Raising a lower bound a few operators at a time: 4 electrons in 5 orbitals of vinylborane with its H4–C1–C2–B dihedral at 80°

Vinylborane (C₂H₅B, SMILES C=CB, with its heavy atoms numbered from the left), turned about its C1–C2 bond so that the dihedral H4–C1–C2–B is 80° (from 0°). Bond lengths in Å: C1–C2 1.33; C2–B 1.54; C1–H4 1.08. We keep 4 electrons in 5 atom-centred combinations of RHF/6-31G* orbitals, and freeze the other 18. They are 1 = sp(C1→H4), 2 = s(H4), 3 = p(C1), 4 = p(C2), 5 = p(B).

Let a_p and b_p remove an up and a down electron from orbital p, and E_pq = a_p†a_q + b_p†b_q. Then H = Σ h_pq E_pq + ½ Σ (pq|rs) (E_pq E_rs − δ_qr E_ps) is defined by these rounded integrals, with h_pq = h_qp and (pq|rs) = (qp|rs) = (rs|pq). Any others are set to zero. That can drop small repulsion integrals. With that and the rounding, this H is only a model of the active space. Energies are in millihartree.
h11 = −1779, h22 = −1428, h33 = −1568, h44 = −1249, h55 = −750, h12 = −435, h13 = 20, h14 = 79, h15 = −19, h23 = 59, h24 = −30, h25 = −2, h34 = −79, h35 = −11, h45 = −136
(11|11) = 822, (11|22) = 504, (11|33) = 611, (11|44) = 318, (11|55) = 195, (22|22) = 819, (22|33) = 378, (22|44) = 232, (22|55) = 163, (33|33) = 610, (33|44) = 333, (33|55) = 201, (44|44) = 615, (44|55) = 309, (55|55) = 481
(12|12) = 15, (13|13) = 65, (14|14) = 3, (23|23) = 5, (34|34) = 5, (45|45) = 8
(11|12) = 7, (11|13) = −6, (11|14) = 16, (11|15) = 4, (11|34) = −18, (11|35) = −3, (11|45) = 2, (22|12) = 26, (22|13) = −15, (22|14) = 9, (22|15) = 2, (22|23) = −9, (22|24) = −4, (22|25) = −2, (22|34) = −7, (33|12) = −10, (33|13) = −11, (33|14) = 6, (33|15) = 2, (33|23) = 2, (33|34) = −13, (33|45) = 3, (44|12) = −8, (44|13) = −5, (44|14) = −5, (44|15) = −3, (44|24) = −3, (44|25) = 4, (44|34) = −11, (44|35) = −2, (44|45) = 2, (55|12) = −2, (55|13) = 6, (55|14) = −2, (55|15) = −2, (55|23) = 2, (55|35) = −2, (55|45) = −4
(12|23) = −2, (13|14) = −5, (13|23) = 3, (13|34) = 2, (13|35) = 2, (14|34) = −2

E₀ is the lowest energy of this finite-basis H for 4 electrons with total spin 0. ⟨H⟩ is linear in the moments γ_pq = ⟨E_pq⟩ and Γ(pq|rs) = ⟨E_pq E_rs⟩ − δ_qr γ_ps, the spin-free one- and two-electron reduced density matrices (RDMs). As H is real, we can take the state to be real, with γ_pq = γ_qp and Γ(pq|rs) = Γ(rs|pq) = Γ(qp|sr). Minimizing ⟨H⟩ over all values of the moments that meet a chosen set of necessary conditions is a semidefinite program, and gives a lower bound (the variational 2-RDM method, or bootstrap).

Our operators are the excitations E_pq, the triplet excitations M_pq = √6 b_p†a_q, the singlet pairs S_pq = b_q a_p + b_p a_q, the triplet pairs T_pq = √6 a_q a_p, the hole pairs S† and T†, and c_p = √2 a_p and c†. The square roots only clear fractions. Averaging a state over all directions of its spin leaves γ and Γ unchanged, so we always do so, for trial states too. Then γ and Γ determine the averages of our operators' products. Normal ordering gives
⟨E_pq†E_rs⟩ = δ_pr γ_qs + Γ(qp|rs)
⟨M_pq†M_rs⟩ = 3δ_pr γ_qs − Γ(qp|rs) − 2Γ(qs|rp)
⟨S_pq†S_rs⟩ = Γ(pr|qs) + Γ(ps|qr)

The N-representability conditions that we impose are:
- Sum rules, two for the number of electrons and one for the total spin: Σ γ_pp = 4, Σ_r Γ(pq|rr) = 3γ_pq and Σ_r Γ(pr|rq) = 0.
- Box bounds: 0 ≤ γ_pp ≤ 2, 0 ≤ Γ(pp|qq) ≤ 4, and any other γ is within ±1 and Γ within ±2.
- ⟨A†A⟩ ≥ 0 for each single operator A above.
- The square O†O has ⟨O†O⟩ ≥ 0 for every real combination O of the operators in a chosen basis, so that their moment matrix ⟨A†B⟩ is positive semidefinite. It has a block for each type of operator, and the constant 1 counts as type E. Complete blocks give the P (S, T), Q (S†, T†) and G (E, M) conditions.

This H is small enough to diagonalize, so we do that first. To make a trial state, we take the main kets of the exact lowest state, and optimize and round their amplitudes. This trial state, which we don't normalize, gives an upper bound. In its kets, pq creates the singlet pair a_p†b_q† + a_q†b_p†, and pp creates a_p†b_p†.
ψ = 50|12 34⟩ + 45|11 34⟩ + 43|11 44⟩ + 43|12 44⟩ + 36|22 34⟩ + 29|22 44⟩ + 25|11 45⟩ + 24|12 45⟩ + 23|12 35⟩ + 22|11 35⟩ + 19|12 33⟩ + 17|22 35⟩ + 16|11 33⟩ + 16|22 33⟩ + 15|22 45⟩ + 8|11 55⟩ + 8|12 55⟩ + 6|11 23⟩ + 5|22 55⟩ + 4|11 24⟩ − 4|13 22⟩ + 4|15 34⟩ + 3|13 24⟩ + 3|15 33⟩ + 3|25 33⟩ + 3|25 34⟩ − 3|33 44⟩ + 2|11 25⟩ − 2|14 22⟩ + 2|14 33⟩ + 2|15 44⟩ + 2|25 44⟩
Its energy is U ≈ −4625.300, and its correlation energy, counted from the determinant of its most occupied natural orbitals, is 42. The orbitals hold 1.12, 0.88, 0.71, 1.04 and 0.26 electrons, each rounded separately. By the gap we mean U minus the lower bound, and by a gain or loss a rise or fall of the lower bound. We also solve with complete blocks beforehand, and use that bound and E₀ to judge our progress and decide when to stop.

We start from 25 operators, and add 25 by a quick search that, after each solve, takes the candidate with the highest estimated gain per operator. That gives this basis:
Complete blocks: S†, T
Block E: 1, E11, E12, E33, E34, E43, E44, E45, E54, E55
Block M: M13, M33, M34, M35, M41, M42, M51, M52, M54, M55
Block S: S11, S12, S22, S33, S34
The bound is then −4660.3.

At each step we look for single operators or small groups that would rule out the current minimizer, and shortlist them, mainly by cheap estimates that use ψ. We try each candidate by solving again, and keep the one that raises the bound most per operator. Those that we show or work through are picked afterwards: the winner, and a sample that favours large gains and violations. Choices are made before rounding, and ties or very near ties are broken arbitrarily. Gains, losses and computed bounds follow from the rounded gaps, so a very small gain or loss shows as zero. Moments, matrix entries, weights and other diagnostics are each rounded from unrounded values, so they can disagree in the last digits, or show as zero when small. Numbers are computed in floating point unless they are called proved. Proved bounds are rounded outwards, and the windows between them come from the printed numbers, as do percentages. By the minimizer we mean the optimal moments, taken near their analytic centre if they aren't unique.

The dual solution is a certificate: it writes ⟨H⟩ as the bound plus nonnegative terms, such as weighted squares. A term's slack is its value in ψ, so the slacks add up to the gap and show where the bound, or ψ, falls short. In a tight certificate, an operator's square can therefore have a large weight only if the operator nearly annihilates ψ. A certificate's split into squares isn't unique, so squares that we quote in different places can come from different splits. If a square averages to −v at the minimizer, forcing it up to zero should raise the bound by about kv²/2, where k is its stiffness. A new operator often gains more than that, since it allows other squares too. One extra solve gives the stiffness of every square: 1/k = gᵀ(∇²Φ)⁻¹g, where g is the gradient of that average with respect to the independent moments, and Φ = −μ Σ log det is the interior-point solver's barrier, summed over the blocks and scalar inequalities, at the central path's point with μ = gap/200.

Step 1. The gap is 35.0. We try 46 candidates, and show 10.
Slack in each block or other part of the certificate, leaving out any that rounds to zero: box bounds 1.0, single operators 1.0, E 9.2, M 2.7, S 1.6, S† 14.6, T 4.9.
The off-diagonal moments that lower the minimizer's energy most, relative to ψ, are γ45 = 0.540 (0.507 in ψ; coefficient −272 in ⟨H⟩, counting every term with this moment), γ14 = −0.12 (−0.06 in ψ; coefficient 158 in ⟨H⟩) and Γ(13|31) = −0.46 (−0.41 in ψ; coefficient 65 in ⟨H⟩).
add | lowest eigenvector of the enlarged matrix | eigenvalue −v | eigenvector's square in ψ | k | kv²/2 | gain
E21 | 0.6 E11 − 0.4 E44 + 0.2 E21 − 0.4 + … | −0.012 | 0.012 | 11000 | 0.8 | 7.1
E31 | 0.8 E55 − 0.3 E54 + 0.3 E31 − 0.2 E11 + … | −0.065 | 0.078 | 400 | 0.8 | 1.8
E53 | 0.7 E55 − 0.4 E53 − 0.3 E33 − 0.3 E11 + … | −0.059 | 0.047 | 230 | 0.4 | 1.8
M15 | 0.7 M15 + 0.5 M52 − 0.4 M51 − 0.2 M42 + … | −2.3 | 0.12 | 0.30 | 0.8 | 1.7
M24 | 0.5 M24 + 0.5 M52 − 0.5 M51 + 0.4 M13 + … | −0.82 | 0.21 | 1.4 | 0.5 | 1.4
M25 | 0.7 M25 − 0.5 M52 + 0.5 M51 + 0.2 M42 + … | −2.6 | 0.16 | 0.24 | 0.8 | 1.4
M43 | 0.7 M43 + 0.6 M35 − 0.3 M34 + 0.2 M42 + … | −0.74 | 0.073 | 9.2 | 2.5 | 2.9
S23 | 0.6 S33 + 0.5 S23 + 0.4 S11 − 0.3 S12 + … | −0.19 | 0.072 | 70 | 1.3 | 2.1
S24 | 0.7 S33 + 0.4 S11 − 0.3 S34 + 0.3 S24 + … | −0.036 | 0.023 | 140 | 0.1 | 0.2
S55 | 0.7 S55 − 0.5 S12 + 0.4 S22 + 0.3 S11 + … | −1.9 | 0.01 | 0.55 | 1.0 | 2.6
We keep E21, which moves an electron from sp(C1→H4) to s(H4). The new certificate has E21 in the square of E11 + 0.67 E33 + 0.37 E21 − 2.31 + …, with weight 389, and its cross terms with E21 supply −659 of the coefficient −870 of γ12 in ⟨H⟩.

Step 2. The gap is 27.92. We try 45 candidates, and show 6.
Terms with most slack, taking at most one from each block: the square of S13† + 0.43 S23† + 0.31 S14† − 0.29 S34† + … with weight 48 has 4.5; the square of E44 + 0.8 E55 − 0.33 E11 − 0.75 + … with weight 128 has 4.3; the square of T45 + 0.98 T35 − 0.92 T34 + 0.61 T14 + … with weight 15 has 1.9.
The minimizer has Γ(13|54) = 0.09 (−0.01 in ψ; coefficient 0 in ⟨H⟩) and Γ(13|31) = −0.51 (−0.41 in ψ; coefficient 65 in ⟨H⟩). For A = E45, B = E13 and C = E44,
⟨A†A⟩ = γ55 + Γ(45|54) = 0.50
⟨A†B⟩ = Γ(13|54) = 0.094, ⟨B†B⟩ = γ33 + Γ(13|31) = 0.17
⟨A†C⟩ = γ45 + Γ(44|45) = 0.777, ⟨B†C⟩ = Γ(13|44) = −0.09, ⟨C†C⟩ = γ44 + Γ(44|44) = 1.32
So O = A − 0.7B − 0.6C has ⟨O†O⟩ = −0.081, against 0.16 in ψ.
Adding E13 would give the enlarged matrix the lowest eigenvalue −0.12, whose eigenvector's square has stiffness 130, which suggests a gain of 0.94. It gains 2.08.
Other candidates:
add | eigenvector | −v | in ψ | k | kv²/2 | gain
M25 | 0.7 M25 − 0.5 M52 + 0.5 M51 + 0.2 M42 + … | −2.7 | 0.14 | 0.19 | 0.69 | 1.41
M43 | 0.6 M43 + 0.6 M35 + 0.3 M42 − 0.2 M34 + … | −0.71 | 0.070 | 9.4 | 2.4 | 2.54
M53 | 0.6 M53 − 0.6 M35 − 0.3 M54 + 0.3 M34 + … | −0.75 | 0.15 | 2.7 | 0.76 | 1.64
S23 | 0.6 S33 + 0.5 S23 + 0.4 S11 − 0.3 S12 + … | −0.21 | 0.066 | 67 | 1.5 | 2.04
S44 | 0.6 S44 − 0.5 S34 + 0.4 S33 − 0.4 S12 + … | −0.29 | 0.039 | 13 | 0.55 | 2.93
We keep S44, which takes a singlet pair from p(C2). The operator S44 − 1.2 S34 takes an electron from the antibonding combination of p(C2) and p(C1), φ4 − 1.2φ3 (where φ_p is orbital p), which holds only 0.08 electrons. So its square averages to only 0.10 in ψ, against 0.80 for S44 alone. The new certificate has S44 in the square of S33 − 0.89 S34 + 0.71 S44 + 0.16 S11 + …, with weight 10.

Step 3. The gap is 24.99. We try 43 candidates, and show 8.
(a) The minimizer has Γ(15|25) = 0.51 (0.00 in ψ; coefficient 0 in ⟨H⟩), γ22 = 0.88, γ55 = 0.33, Γ(11|55) = 0.38, Γ(15|51) = −0.13, Γ(22|55) = 0.27 and Γ(25|52) = −0.16. For O = M15 + 0.6 M52,
⟨O†O⟩ = [3γ55 − 2Γ(11|55) − Γ(15|51)] + 0.36[3γ22 − 2Γ(22|55) − Γ(25|52)] − 3.6Γ(15|25) = 0.36 + 0.81 − 1.84 = −0.67, against 1.2 in ψ.
Adding M15 would give eigenvalue −1.8 and stiffness 0.25, so we expect 0.41. It gains 1.23.
(b) The minimizer has Γ(15|25) = 0.51 (0.00 in ψ; coefficient 0 in ⟨H⟩) and Γ(25|25) = −0.46 (0.00 in ψ; coefficient 0 in ⟨H⟩). For A = M25, B = M51 and C = M52,
⟨A†A⟩ = 3γ55 − 2Γ(22|55) − Γ(25|52) = 0.61
⟨A†B⟩ = −3Γ(15|25) = −1.52, ⟨B†B⟩ = 3γ11 − 2Γ(11|55) − Γ(15|51) = 2.70
⟨A†C⟩ = −3Γ(25|25) = 1.39, ⟨B†C⟩ = 3γ12 − 2Γ(12|55) − Γ(15|52) = 2.44, ⟨C†C⟩ = 3γ22 − 2Γ(22|55) − Γ(25|52) = 2.25
So O = A + 0.8B − 0.8C has ⟨O†O⟩ = −4.0, against 0.55 in ψ.
Adding M25 would give eigenvalue −2.0 and stiffness 0.18, so we expect 0.36. It gains 1.04.
(c) The minimizer has Γ(25|25) = −0.46 (0.00 in ψ; coefficient 0 in ⟨H⟩), Γ(11|22) = 0.61, Γ(12|21) = 0.59, Γ(12|22) = 0.41, Γ(22|22) = 0.28 and Γ(55|55) = 0. For O = S55 + 0.8 S22 − 0.6 S12,
⟨O†O⟩ = 2Γ(55|55) + 1.28Γ(22|22) + 0.36[Γ(11|22) + Γ(12|21)] + 3.2Γ(25|25) − 2.4Γ(15|25) − 1.92Γ(12|22) = 0.00 + 0.36 + 0.43 − 1.47 − 1.22 − 0.79 = −2.69, against 0.03 in ψ.
Adding S55 would give eigenvalue −1.6 and stiffness 0.34, so we expect 0.44. It gains 3.79.
Gains from other candidates: E15, E51 and E52 → 1.31; E31 → 1.89; M23 → 0.43; M44 → 2.22; S23 → 2.30.
We keep S55, which takes a singlet pair from p(B). To see why S55 and S44 go together, note that S55|12 55⟩ = S44|12 44⟩. These kets have amplitudes 8 and 43 in ψ, so they cancel in S55 − 0.19 S44. Its square averages to 0.00016 in ψ, against 0.027 for S55 alone. The new certificate has S55 in the square of S55 − 0.08 S44 − 0.05 S34 + …, with weight 105.

Step 4. The gap is 21.20. We try 42 candidates.
Off the diagonal, the energy is lowered most by Γ(13|31) = −0.52 (−0.41 in ψ; coefficient 65 in ⟨H⟩), γ14 = −0.093 (−0.061 in ψ; coefficient 158 in ⟨H⟩) and Γ(13|22) = 0.04 (−0.05 in ψ; coefficient −30 in ⟨H⟩).
As a check, we then solve for each operator not yet in block E, with these gains: E13 → 1.30; E14 → 0.51; E15 → 0.13; E22 → 0.00; E23 → 0.62; E24 → 0.03; E25 → 0.31; E31 → 1.20; E32 → 1.85; E35 → 0.53; E41 → 0.94; E42 → 0.23; E51 → 0.23; E52 → 0.17; E53 → 0.85.
And for each not yet in block M: M11 → 0.40; M12 → 0.33; M14 → 0.88; M15 → 0.92; M21 → 0.36; M22 → 0.31; M23 → 0.74; M24 → 0.62; M25 → 0.50; M31 → 0.40; M32 → 0.48; M43 → 1.00; M44 → 1.26; M45 → 0.41; M53 → 0.93.
And for each not yet in block S: S13 → 0.55; S14 → 0.58; S15 → 0.62; S23 → 1.94; S24 → 0.80; S25 → 0.33; S35 → 0.70; S45 → 1.76.
The best of these is also the best of our candidates. We keep S23, which takes a singlet pair from s(H4) and p(C1). The new certificate has S23 in the square of S11 + 0.94 S33 − 0.53 S12 − 0.49 S22 + 0.41 S23 + …, with weight 8.8, and its cross terms with S23 supply −7.0 of the coefficient −18 of Γ(22|23) in ⟨H⟩.

Step 5. The gap is 19.26. We try 40 candidates, and show 9.
(a) The minimizer has Γ(13|31) = −0.52 (−0.41 in ψ; coefficient 65 in ⟨H⟩), Γ(13|32) = −0.29 (−0.34 in ψ; coefficient 6 in ⟨H⟩), Γ(11|33) = 0.72 (0.76 in ψ), Γ(12|33) = 0.67, Γ(22|33) = 0.62 and Γ(23|32) = −0.18. For O = S13 − 0.7 S23,
⟨O†O⟩ = [Γ(11|33) + Γ(13|31)] + 0.49[Γ(22|33) + Γ(23|32)] − 1.4[Γ(12|33) + Γ(13|32)] = 0.200 + 0.216 − 0.532 = −0.116, against 0.050 in ψ.
Adding S13 would give eigenvalue −0.13 and stiffness 140, so we expect 1.2. It gains 2.76.
(b) The minimizer has Γ(25|45) = 0.16 (0.00 in ψ; coefficient 0 in ⟨H⟩). For A = E25, B = E55, C = E24 and D = E54,
⟨A†A⟩ = γ55 + Γ(25|52) = 0.150
⟨A†B⟩ = Γ(25|55) = 0.026, ⟨B†B⟩ = γ55 + Γ(55|55) = 0.30
⟨A†C⟩ = γ45 + Γ(24|52) = 0.250, ⟨B†C⟩ = Γ(24|55) = 0.018, ⟨C†C⟩ = γ44 + Γ(24|42) = 0.48
⟨A†D⟩ = Γ(25|45) = 0.161, ⟨B†D⟩ = γ45 + Γ(45|55) = 0.555, ⟨C†D⟩ = Γ(24|45) = −0.04, ⟨D†D⟩ = γ44 + Γ(45|54) = 1.16
So O = A + 0.7B − 0.5C − 0.5D has ⟨O†O⟩ = −0.089, against 0.047 in ψ.
Adding E24 and E25 would give eigenvalue −0.083 and stiffness 98, so we expect 0.34. They gain 1.09, and separately they gain 0.04 and 0.33.
Gains from other candidates: E25 → 0.33; E52 → 0.34; E53 → 1.06; M11 → 0.39; M15 → 1.13; M23 → 0.36; M45 → 0.44.
We keep S13, which takes a singlet pair from sp(C1→H4) and p(C1). The operator S13 − 1.1 S23 takes an electron from the antibonding combination of sp(C1→H4) and s(H4), φ1 − 1.1φ2, which holds only 0.02 electrons. So its square averages to only 0.030 in ψ, against 0.36 for S13 alone. The new certificate has S13 in the square of S13 − 0.75 S23 + 0.12 S34 − 0.08 S11 + …, with weight 38, and its cross terms with S13 supply −12 of the coefficient −12 of Γ(11|13) in ⟨H⟩.

Step 6. The gap is 16.50. We try 38 candidates, and show 12.
(a) The minimizer has Γ(13|42) = −0.28 (−0.38 in ψ; coefficient 0 in ⟨H⟩) and γ44 = 1.012 (1.036 in ψ). For A = M34, B = M33 and C = M12,
⟨A†A⟩ = 3γ44 − 2Γ(33|44) − Γ(34|43) = 1.485
⟨A†B⟩ = 3γ34 − 3Γ(33|34) = 1.6699, ⟨B†B⟩ = 3γ33 − 3Γ(33|33) = 1.916
⟨A†C⟩ = −Γ(12|43) − 2Γ(13|42) = −0.210, ⟨B†C⟩ = −Γ(12|33) − 2Γ(13|32) = −0.009, ⟨C†C⟩ = 3γ22 − 2Γ(11|22) − Γ(12|21) = 0.88
So O = A − 0.9B + 0.2C has ⟨O†O⟩ = −0.014, against 0.043 in ψ.
Adding M12 would give eigenvalue −0.068 and stiffness 53, so we expect 0.12. It gains 0.58.
(b) The minimizer has Γ(24|25) = 0.026 (0.001 in ψ; coefficient 0 in ⟨H⟩) and Γ(35|44) = 0.29 (0.25 in ψ; coefficient −4 in ⟨H⟩). For A = S45, B = S22, C = S12 and D = S34,
⟨A†A⟩ = Γ(44|55) + Γ(45|54) = 0.30
⟨A†B⟩ = 2Γ(24|25) = 0.052, ⟨B†B⟩ = 2Γ(22|22) = 0.56
⟨A†C⟩ = Γ(14|25) + Γ(15|24) = −0.05, ⟨B†C⟩ = 2Γ(12|22) = 0.81, ⟨C†C⟩ = Γ(11|22) + Γ(12|21) = 1.16
⟨A†D⟩ = Γ(34|45) + Γ(35|44) = 0.58, ⟨B†D⟩ = 2Γ(23|24) = 0.01, ⟨C†D⟩ = Γ(13|24) + Γ(14|23) = 0.06, ⟨D†D⟩ = Γ(33|44) + Γ(34|43) = 1.03
So O = A − 0.8B + 0.6C − 0.5D has ⟨O†O⟩ = −0.20, against 0.007 in ψ.
Adding S45 would give eigenvalue −0.10 and stiffness 20, so we expect 0.10. It gains 2.46.
Gains from other candidates: E25 → 0.43; E35 → 1.13; E41 → 0.27; M15 → 1.00; M22 → 0.43; M24 → 0.12; M44 → 0.41; M45 → 0.93; S14 → 1.35; S24 → 1.07.
We keep S45, which takes a singlet pair from p(C2) and p(B). The operator S45 − 0.5 S44 takes an electron from the antibonding combination of p(B) and p(C2), φ5 − 0.5φ4, which holds only 0.009 electrons. So its square averages to only 0.0060 in ψ, against 0.25 for S45 alone. The new certificate has S45 in the square of S45 − 0.41 S44 − 0.29 S55 − 0.12 S34 + …, with weight 84.

Step 7. The gap is 14.04. We try 39 candidates, and show 8.
Terms with most slack: the square of S13† + 0.71 S23† − 0.53 S44† − 0.4 S34† + … with weight 37 has 2.1; the square of S13 − 0.74 S23 − 0.39 S55 − 0.37 S44 + … with weight 35 has 1.7.
(a) The minimizer has Γ(34|53) = 0.264 (0.240 in ψ; coefficient 0 in ⟨H⟩), γ44 = 1.015, γ45 = 0.508, γ55 = 0.277, Γ(34|43) = 0.512 and Γ(35|53) = 0.105. For O = E35 − 0.5 E34,
⟨O†O⟩ = [γ55 + Γ(35|53)] + 0.25[γ44 + Γ(34|43)] − [γ45 + Γ(34|53)] = 0.3820 + 0.3818 − 0.7720 = −0.0082, against 0.010 in ψ.
Adding E35 would give eigenvalue −0.025 and stiffness 970, so we expect 0.30. It gains 0.61.
(b) The minimizer has Γ(25|45) = 0.19 (0.00 in ψ; coefficient 0 in ⟨H⟩) and Γ(15|45) = −0.16 (0.00 in ψ; coefficient 0 in ⟨H⟩). For A = M45, B = M52 and C = M51,
⟨A†A⟩ = 3γ55 − 2Γ(44|55) − Γ(45|54) = 0.43
⟨A†B⟩ = −3Γ(25|45) = −0.56, ⟨B†B⟩ = 3γ22 − 2Γ(22|55) − Γ(25|52) = 2.30
⟨A†C⟩ = −3Γ(15|45) = 0.49, ⟨B†C⟩ = 3γ12 − 2Γ(12|55) − Γ(15|52) = 2.51, ⟨C†C⟩ = 3γ11 − 2Γ(11|55) − Γ(15|51) = 2.82
So O = A + B − 0.9C has ⟨O†O⟩ = −1.5, against 0.48 in ψ.
Adding M45 would give eigenvalue −0.72 and stiffness 1.9, so we expect 0.49. It gains 1.21.
(c) The minimizer has Γ(25|45) = 0.19 (0.00 in ψ; coefficient 0 in ⟨H⟩), Γ(15|45) = −0.16 (0.00 in ψ; coefficient 0 in ⟨H⟩), Γ(11|44) = 1.14, Γ(12|44) = 0.99, Γ(14|41) = −0.46, Γ(14|42) = −0.48, Γ(22|44) = 0.88, Γ(24|42) = −0.54 and Γ(55|55) = 0.01. For O = S55 − 0.8 S24 + 0.6 S14,
⟨O†O⟩ = 2Γ(55|55) + 0.64[Γ(22|44) + Γ(24|42)] + 0.36[Γ(11|44) + Γ(14|41)] − 3.2Γ(25|45) + 2.4Γ(15|45) − 0.96[Γ(12|44) + Γ(14|42)] = 0.02 + 0.22 + 0.24 − 0.61 − 0.38 − 0.49 = −1.00, against 0.03 in ψ.
Adding S14 and S24 would give eigenvalue −0.52 and stiffness 4.2, so we expect 0.57. They gain 2.63, and separately they gain 1.27 and 0.94.
Gains from other candidates: E52 → 0.48; M15 → 0.55; M32 → 0.18; S14 → 1.27; S15 → 1.27.
We keep S14 and S24. The operator S14 − 1.1 S24 takes an electron from the antibonding combination of sp(C1→H4) and s(H4), φ1 − 1.1φ2, which holds only 0.02 electrons. So its square averages to only 0.030 in ψ, against 0.61 for S14 alone. The new certificate has S14 in the square of S24 − 0.99 S14 + 0.97 S13 − 0.58 S23 + …, with weight 9.3, and its cross terms with S14 supply −18 of the coefficient −36 of Γ(11|34) in ⟨H⟩.

Step 8. The gap is 11.41. We try 38 candidates, and show 9.
Slack by part: E 0.7, M 0.5, S 3.1, S† 4.4, T 2.7.
(a) The minimizer has Γ(34|54) = 0.228 (0.214 in ψ; coefficient 0 in ⟨H⟩) and γ15 = 0.069 (0.036 in ψ; coefficient −38 in ⟨H⟩). For A = M45, B = M34, C = M41 and D = M54,
⟨A†A⟩ = 3γ55 − 2Γ(44|55) − Γ(45|54) = 0.412
⟨A†B⟩ = −3Γ(34|54) = −0.684, ⟨B†B⟩ = 3γ44 − 2Γ(33|44) − Γ(34|43) = 1.53
⟨A†C⟩ = 3γ15 − Γ(14|45) − 2Γ(15|44) = 0.19, ⟨B†C⟩ = −3Γ(14|34) = 0.05, ⟨C†C⟩ = 3γ11 − 2Γ(11|44) − Γ(14|41) = 1.53
⟨A†D⟩ = −3Γ(45|45) = −0.19, ⟨B†D⟩ = −Γ(34|45) − 2Γ(35|44) = −0.79, ⟨C†D⟩ = −3Γ(14|54) = 0.13, ⟨D†D⟩ = 3γ44 − 2Γ(44|55) − Γ(45|54) = 2.64
So O = A + 0.6B − 0.2C + 0.2D has ⟨O†O⟩ = −0.055, against 0.059 in ψ.
Adding M45 would give eigenvalue −0.061 and stiffness 250, so we expect 0.47. It gains 1.00.
(b) The minimizer has Γ(34|53) = 0.260 (0.240 in ψ; coefficient 0 in ⟨H⟩) and γ45 = 0.514 (0.507 in ψ; coefficient −272 in ⟨H⟩). For A = E35, B = E34 and C = E55,
⟨A†A⟩ = γ55 + Γ(35|53) = 0.387
⟨A†B⟩ = γ45 + Γ(34|53) = 0.774, ⟨B†B⟩ = γ44 + Γ(34|43) = 1.524
⟨A†C⟩ = Γ(35|55) = 0.032, ⟨B†C⟩ = Γ(34|55) = 0.14, ⟨C†C⟩ = γ55 + Γ(55|55) = 0.29
So O = A − 0.5B + 0.1C has ⟨O†O⟩ = −0.011, against 0.0079 in ψ.
Adding E35 would give eigenvalue −0.024 and stiffness 1200, so we expect 0.35. It gains 1.04.
Gains from other candidates: E14, E24 and E35 → 2.40; E25 → 0.29; E53 → 0.63; M25 → 0.19; M31 → 0.28; S15 → 1.03; S25 → 0.70.
We keep E35, which moves an electron from p(B) to p(C1). The operator E35 − 0.5 E34 takes an electron from the antibonding combination of p(B) and p(C2), φ5 − 0.5φ4, which holds only 0.009 electrons. So its square averages to only 0.010 in ψ, against 0.37 for E35 alone. The new certificate has E35 in the square of E35 − 0.6 E44 − 0.52 E34 + 0.5 E45 + …, with weight 45, and its cross terms with E35 supply −46 of the coefficient −272 of γ45 in ⟨H⟩.

Step 9. The gap is 10.37. We try 37 candidates, and show 8.
Off the diagonal, the energy is lowered most by γ14 = −0.090 (−0.061 in ψ; coefficient 158 in ⟨H⟩), Γ(13|31) = −0.47 (−0.41 in ψ; coefficient 65 in ⟨H⟩) and γ15 = 0.064 (0.036 in ψ; coefficient −38 in ⟨H⟩).
add | eigenvector | −v | in ψ | k | kv²/2 | gain
E14, E24 | 0.5 E14 + 0.5 E24 − 0.5 E35 + 0.3 E33 + … | −0.048 | 0.015 | 110 | 0.13 | 1.36
E51 | 0.5 E44 − 0.4 E43 − 0.4 E55 + 0.1 E51 + … | −0.0038 | 0.019 | 3400 | 0.02 | 0.10
E53 | 0.5 E44 − 0.4 E33 − 0.4 E43 − 0.3 E53 + … | −0.010 | 0.0041 | 9900 | 0.50 | 0.70
M15 | 0.6 M35 + 0.5 M15 − 0.4 M34 + 0.4 M55 + … | −0.067 | 0.023 | 110 | 0.25 | 0.37
M32 | 0.7 M35 − 0.5 M33 − 0.4 M55 − 0.1 M32 + … | −0.0060 | 0.027 | 390 | 0.01 | 0.04
M53 | 0.5 M34 + 0.4 M55 − 0.4 M41 − 0.3 M53 + … | −0.025 | 0.018 | 90 | 0.03 | 0.26
S15 | 0.7 S15 − 0.3 S22 + 0.3 S44 − 0.3 S34 + … | −0.16 | 0.004 | 26 | 0.33 | 0.49
S25 | 0.7 S25 − 0.4 S11 + 0.4 S12 + 0.4 S33 + … | −0.13 | 0.004 | 15 | 0.13 | 0.59
We keep E53, which moves an electron from p(C1) to p(B). Note that E55|12 45⟩ = E53|12 34⟩. These kets have amplitudes 24 and 50 in ψ, so they cancel in E55 − 0.48 E53. Its square averages to 0.055 in ψ, against 0.27 for E55 alone. The new certificate has E53 in the square of E44 + 0.91 E55 − 0.79 E43 − 0.4 E53 − 0.41 + …, with weight 39, and its cross terms with E53 supply −16 of the coefficient −22 of γ35 in ⟨H⟩.

Step 10. The gap is 9.67. We try 36 candidates, and show 10.
Terms with most slack: the square of S13† + 0.76 S23† − 0.17 S34† − 0.15 S44† + … with weight 64 has 1.7; the square of S13 − 0.68 S23 + 0.17 S34 − 0.17 S11 + … with weight 63 has 1.4.
(a) The minimizer has Γ(12|15) = 0.06 (0.01 in ψ; coefficient 0 in ⟨H⟩). For A = S25, B = S11, C = S12 and D = S24,
⟨A†A⟩ = Γ(22|55) + Γ(25|52) = 0.11
⟨A†B⟩ = 2Γ(12|15) = 0.122, ⟨B†B⟩ = 2Γ(11|11) = 1.04
⟨A†C⟩ = Γ(12|25) + Γ(15|22) = 0.04, ⟨B†C⟩ = 2Γ(11|12) = 1.10, ⟨C†C⟩ = Γ(11|22) + Γ(12|21) = 1.18
⟨A†D⟩ = Γ(22|45) + Γ(24|52) = 0.20, ⟨B†D⟩ = 2Γ(12|14) = −0.09, ⟨C†D⟩ = Γ(12|24) + Γ(14|22) = −0.01, ⟨D†D⟩ = Γ(22|44) + Γ(24|42) = 0.36
So O = A − 0.8B + 0.7C − 0.6D has ⟨O†O⟩ = −0.21, against 0.007 in ψ.
Adding S25 would give eigenvalue −0.11 and stiffness 26, so we expect 0.16. It gains 0.71.
(b) The minimizer has Γ(14|54) = −0.048 (−0.01 in ψ; coefficient 0 in ⟨H⟩), Γ(44|44) = 0.379 (0.402 in ψ), Γ(13|54) = 0.023 (−0.011 in ψ; coefficient 0 in ⟨H⟩), Γ(11|55) = 0.31, Γ(14|53) = 0.025, Γ(15|51) = −0.15, Γ(33|44) = 0.51, Γ(34|43) = 0.50 and Γ(34|44) = 0.436. For O = S44 − 0.8 S34 + 0.7 S15,
⟨O†O⟩ = 2Γ(44|44) + 0.64[Γ(33|44) + Γ(34|43)] + 0.49[Γ(11|55) + Γ(15|51)] − 3.2Γ(34|44) + 2.8Γ(14|54) − 1.12[Γ(13|54) + Γ(14|53)] = 0.758 + 0.646 + 0.078 − 1.395 − 0.134 − 0.054 = −0.101, against 0.082 in ψ.
Adding S15 would give eigenvalue −0.15 and stiffness 28, so we expect 0.32. It gains 0.55.
Gains from other candidates: E13 → 0.05; E13, E14 and E23 → 1.08; E31 and E32 → 0.34; E42 → 0.29; M25 → 0.35; M32 → 0.03; M45 → 0.36; S35 → 0.36.
We keep S25, which takes a singlet pair from s(H4) and p(B). Note that S25|12 35⟩ = S24|12 34⟩. These kets have amplitudes 23 and 50 in ψ, so they cancel in S25 − 0.46 S24. Its square averages to 0.0067 in ψ, against 0.11 for S25 alone. The new certificate has S25 in the square of S25 − 0.92 S45 − 0.44 S24 + 0.3 S44 + …, with weight 11.

Step 11. The gap is 8.96. We try 35 candidates, and show 8.
(a) The minimizer has Γ(24|42) = −0.52 (−0.47 in ψ; coefficient 0 in ⟨H⟩). For A = E24, B = E25, C = E14 and D = E33,
⟨A†A⟩ = γ44 + Γ(24|42) = 0.5023
⟨A†B⟩ = γ45 + Γ(24|52) = 0.2689, ⟨B†B⟩ = γ55 + Γ(25|52) = 0.1602
⟨A†C⟩ = Γ(14|42) = −0.5067, ⟨B†C⟩ = Γ(14|52) = −0.2610, ⟨C†C⟩ = γ44 + Γ(14|41) = 0.536
⟨A†D⟩ = Γ(24|33) = −0.005, ⟨B†D⟩ = Γ(25|33) = 0.096, ⟨C†D⟩ = Γ(14|33) = −0.059, ⟨D†D⟩ = γ33 + Γ(33|33) = 0.79
So O = A − 0.9B + 0.5C + 0.16D has ⟨O†O⟩ = −0.0082, against 0.025 in ψ.
Adding E14, E24 and E25 would give eigenvalue −0.028 and stiffness 2000, so we expect 0.78. They gain 1.34, and separately they gain 0.35, 0.10 and 0.37.
(b) The minimizer has Γ(33|55) = 0.134 (0.120 in ψ) and Γ(34|55) = 0.133 (0.124 in ψ; coefficient 0 in ⟨H⟩). For A = M35, B = M45 and C = M34,
⟨A†A⟩ = 3γ55 − 2Γ(33|55) − Γ(35|53) = 0.428
⟨A†B⟩ = −2Γ(34|55) − Γ(35|54) = −0.389, ⟨B†B⟩ = 3γ55 − 2Γ(44|55) − Γ(45|54) = 0.409
⟨A†C⟩ = 3γ45 − 2Γ(33|45) − Γ(34|53) = 0.799, ⟨B†C⟩ = −3Γ(34|54) = −0.635, ⟨C†C⟩ = 3γ44 − 2Γ(33|44) − Γ(34|43) = 1.560
So O = A + 0.4B − 0.34C has ⟨O†O⟩ = −0.0080, against 0.011 in ψ.
Adding M45 would give eigenvalue −0.025 and stiffness 1200, so we expect 0.38. It gains 0.44.
Gains from other candidates: E15 and E25 → 0.81; E51 → 0.11; E52 → 0.11; M15 → 0.11; S15 → 0.38; S35 → 0.33.
We keep E14, E24 and E25.

Step 12. The gap is 7.62. We try 32 candidates, and show 9.
Off the diagonal, the energy is lowered most by Γ(13|31) = −0.47 (−0.41 in ψ; coefficient 65 in ⟨H⟩), γ14 = −0.076 (−0.061 in ψ; coefficient 158 in ⟨H⟩), Γ(13|13) = −0.028 (−0.007 in ψ; coefficient 65 in ⟨H⟩) and γ45 = 0.511 (0.507 in ψ; coefficient −272 in ⟨H⟩).
add | eigenvector | −v | in ψ | k | kv²/2 | gain
E15 | 0.8 E15 − 0.3 E35 − 0.3 E14 − 0.3 E55 + … | −0.0080 | 0.0025 | 3000 | 0.10 | 0.17
E31 | 0.6 E35 − 0.6 E45 − 0.3 E34 − 0.08 E31 + … | −0.0034 | 0.0019 | 12000 | 0.07 | 0.27
E32 | 0.6 E35 − 0.5 E45 + 0.3 E25 − 0.1 E32 + … | −0.0052 | 0.0025 | 7900 | 0.11 | 0.39
E41 | 0.6 E45 − 0.5 E35 − 0.3 E44 − 0.08 E41 + … | −0.0035 | 0.0025 | 26000 | 0.16 | 0.32
M12 | 0.7 M34 − 0.6 M33 + 0.1 M12 − 0.09 M41 + … | −0.016 | 0.020 | 2000 | 0.26 | 0.29
M31 | 0.7 M34 − 0.4 M35 − 0.4 M33 + 0.1 M31 + … | −0.0070 | 0.014 | 1500 | 0.04 | 0.04
M43 | 0.7 M55 + 0.5 M34 + 0.4 M43 − 0.2 M35 + … | −0.017 | 0.0072 | 1200 | 0.17 | 0.29
S15 | 0.7 S15 − 0.4 S55 + 0.3 S11 + 0.2 S44 + … | −0.018 | 0.0026 | 520 | 0.08 | 0.16
S35 | 0.7 S35 + 0.5 S12 − 0.4 S22 − 0.3 S11 + … | −0.059 | 0.0017 | 4.9 | 0.01 | 0.31
We keep E32, which moves an electron from s(H4) to p(C1).

Step 13. The gap is 7.23. We try 30 candidates, and show 6.
add | eigenvector | −v | in ψ | k | kv²/2 | gain
E15 | 0.8 E15 − 0.3 E14 − 0.2 E35 − 0.2 E55 + … | −0.012 | 0.0049 | 1800 | 0.13 | 0.16
M11 | 0.6 M34 − 0.5 M55 − 0.4 M33 + 0.05 M11 + … | −0.0030 | 0.0072 | 3900 | 0.02 | 0.03
M12 | 0.7 M34 − 0.6 M33 − 0.2 M55 + 0.1 M12 + … | −0.014 | 0.019 | 2000 | 0.20 | 0.23
M25, M31, M32 | 0.6 M25 + 0.5 M31 − 0.4 M32 + 0.4 M13 + … | −0.12 | 0.046 | 7.1 | 0.05 | 0.09
M45 | 0.7 M45 + 0.6 M35 + 0.3 M33 − 0.3 M34 + … | −0.011 | 0.0042 | 1800 | 0.11 | 0.14
S15 | 0.7 S15 − 0.5 S55 + 0.3 S11 − 0.2 S12 + … | −0.019 | 0.0017 | 560 | 0.10 | 0.14
We keep M12, which moves an electron from s(H4) to sp(C1→H4) and flips its spin.

Step 14. The gap is 7.00. We try 29 candidates, and show 6.
Slack by part: E 0.9, M 0.5, S 2.0, S† 2.6, T 1.0.
Terms with most slack: the square of S13† + 0.73 S23† − 0.17 S34† − 0.12 S33† + … with weight 63 has 1.6; the square of S13 − 0.71 S23 − 0.24 S55 + 0.19 S33 + … with weight 59 has 1.2.
add | eigenvector | −v | in ψ | k | kv²/2 | gain
M21 | 0.6 M12 + 0.5 M34 − 0.5 M33 + 0.4 M21 + … | −0.032 | 0.0091 | 1000 | 0.51 | 0.28
M22 | 0.6 M12 + 0.5 M34 + 0.4 M22 − 0.4 M33 + … | −0.035 | 0.012 | 710 | 0.43 | 0.38
M25, M31, M32 | 0.6 M25 + 0.5 M31 − 0.4 M32 + 0.3 M13 + … | −0.11 | 0.043 | 7.4 | 0.04 | 0.19
M45 | 0.7 M45 + 0.7 M35 + 0.1 M55 − 0.1 M41 + … | −0.012 | 0.0075 | 1200 | 0.09 | 0.14
S15 | 0.7 S15 − 0.5 S55 − 0.2 S24 − 0.2 S22 + … | −0.026 | 0.0021 | 520 | 0.18 | 0.19
S35 | 0.7 S35 − 0.5 S12 + 0.3 S22 + 0.3 S11 + … | −0.10 | 0.001 | 12 | 0.06 | 0.10
We keep M22, which flips the spin in s(H4). Note that M12|22 34⟩ = −M22|12 34⟩. These kets have amplitudes 36 and 50 in ψ, so they cancel in M12 + 0.72 M22. Its square averages to 0.017 in ψ, against 0.90 for M12 alone. The new certificate has M22 in the square of M12 + 0.68 M22 + 0.39 M34 − 0.25 M33 + …, with weight 14, and its cross terms with M22 supply −7.6 of the coefficient −14 of Γ(22|34) in ⟨H⟩.

In tables, O combines the new operators, and perhaps some already in the basis, so that its square has a negative average at the minimizer.

Steps 15 to 20, showing only what we keep:
step | gap | add | O | ⟨O†O⟩ | in ψ | gain
15 | 6.62 | E13 | E24 + 0.9 E13 + 0.4 E14 − 0.4 E55 + 0.3 E54 | −0.0078 | 0.042 | 0.19
16 | 6.43 | S15 | S15 − 0.9 S55 − 0.5 S24 + 0.5 S33 | −0.035 | 0.018 | 0.17
17 | 6.26 | S35 | S35 + 0.9 S22 − 0.7 S12 − 0.5 S34 | −0.087 | 0.014 | 0.18
18 | 6.08 | M11, M21, M43, M53 | M43 + 0.9 M21 + 0.86 M11 + 0.5 M53 + 0.4 M34 | −0.046 | 0.048 | 0.83
19 | 5.25 | M32 | M11 + M21 + 0.67 M35 − 0.36 M33 − 0.22 M32 − 0.15 M41 | −0.0049 | 0.023 | 0.25
20 | 5.00 | E31, E42, E51 | E31 − 0.7 E13 + 0.64 E42 − 0.6 E32 − 0.5 E24 + 0.3 E51 | −0.0035 | 0.056 | 0.63

With 28 operators added, the bound is −4629.67 and the gap is 4.37. We stop here, because little is left to gain in this way.

To judge what completing one block would gain, we can add up kv²/2 over the negative eigenvectors that it would have at the last minimizer:
block | lowest eigenvalue | Σ kv²/2 | gain
E | −0.0072 | 0.31 | 0.50
M | −0.010 | 0.17 | 0.34
T† | 0.0032 | 0 | 0.00
Completing every block, which gives all of P, Q and G, would leave a gap of 3.71. Adding the T1 and T2 conditions as well, ⟨O†O + OO†⟩ ≥ 0 for every cubic O, would leave 1.622.

To see which of the first 18 choices still matter, we take each out of the final basis in turn:
operators | gain when added | loss if removed now
E21 | 7.1 | 3.00
S44 | 2.93 | 0.85
S55 | 3.79 | 2.28
S23 | 1.94 | 0.29
S13 | 2.76 | 0.25
S45 | 2.46 | 0.37
S14, S24 | 2.63 | 0.69
E35 | 1.04 | 0.08
E53 | 0.70 | 0.30
S25 | 0.71 | 0.12
E14, E24, E25 | 1.34 | 1.60
E32 | 0.39 | 0.14
M12 | 0.23 | 0.40
M22 | 0.38 | 0.13
E13 | 0.19 | 0.46
S15 | 0.17 | 0.29
S35 | 0.18 | 0.16
M11, M21, M43, M53 | 0.83 | 1.42

A cheaper search takes the candidate with the highest score per operator at each step, without trying the others. Let −v be the lowest eigenvalue that the candidate's block would have at the minimizer, and s the average in ψ of that eigenvector's square. To offset the factors √6, we divide the violations in blocks M, T and T† by 3 before comparing them. From the same start, each score picks up to 14 operators, and stops sooner if it finds no candidate that fits. These are its picks, and the gap after each:
By the violation v: S55 → 32.4; S44 → 27.83; S23 → 25.80; S24 → 24.84; S45 → 23.48; S14 → 22.49; S13 → 18.22; S15 → 16.93; S25 → 15.54; S35 → 14.12; E15 and E25 → 12.76; E21 and E22 → 8.18.
By the relative violation v/(v + s): S55 → 32.4; S45 → 30.1; S44 → 26.19; M43 → 24.77; M45 → 24.12; S35 → 23.43; S25 → 22.38; S15 → 20.60; S24 → 19.64; S14 → 17.97; S23 → 17.35; S13 → 13.35; M53 → 12.94; E53 → 11.98.
By their product v²/(v + s): S55 → 32.4; S44 → 27.83; S13 and S23 → 24.29; S24 → 22.93; S15 → 21.95; S35 → 20.84; S25 → 18.29; S14 → 15.21; S45 → 14.12; E15 and E25 → 12.76; E21 and E22 → 8.18.
The search above left 7.62 after 14 operators.

The sum-of-squares certificate for the conditions that we chose, rounded to rational numbers and verified in exact arithmetic, proves E₀ ≥ −4629.67. These are some of its main squares:
weight | operator | slack
434 | E11 + 0.68 E33 + 0.53 E44 − 2.15 + … | 0.37
256 | E44 + 0.63 E55 + 0.46 E33 − 1.53 + … | 0.33
89 | S12† + 0.62 S11† + 0.58 S22† + 0.11 S33† + … | 0.37
33 | M43 + 0.47 M33 + 0.46 M53 + 0.41 M11 + … | 0.19
31 | M12 + 0.55 M22 − 0.36 M11 + 0.24 M34 + … | 0.22
21 | M21 + 0.98 M11 + 0.58 M34 − 0.55 M33 + … | 0.31

With the trial state, we have proved −4629.67 ≤ E₀ ≤ −4625.29, a window of 4.38, or 10% of ψ's correlation energy. Our earlier diagonalization gave E₀ ≈ −4626.92, so the lower bound is off by 2.75 and the upper by 1.63.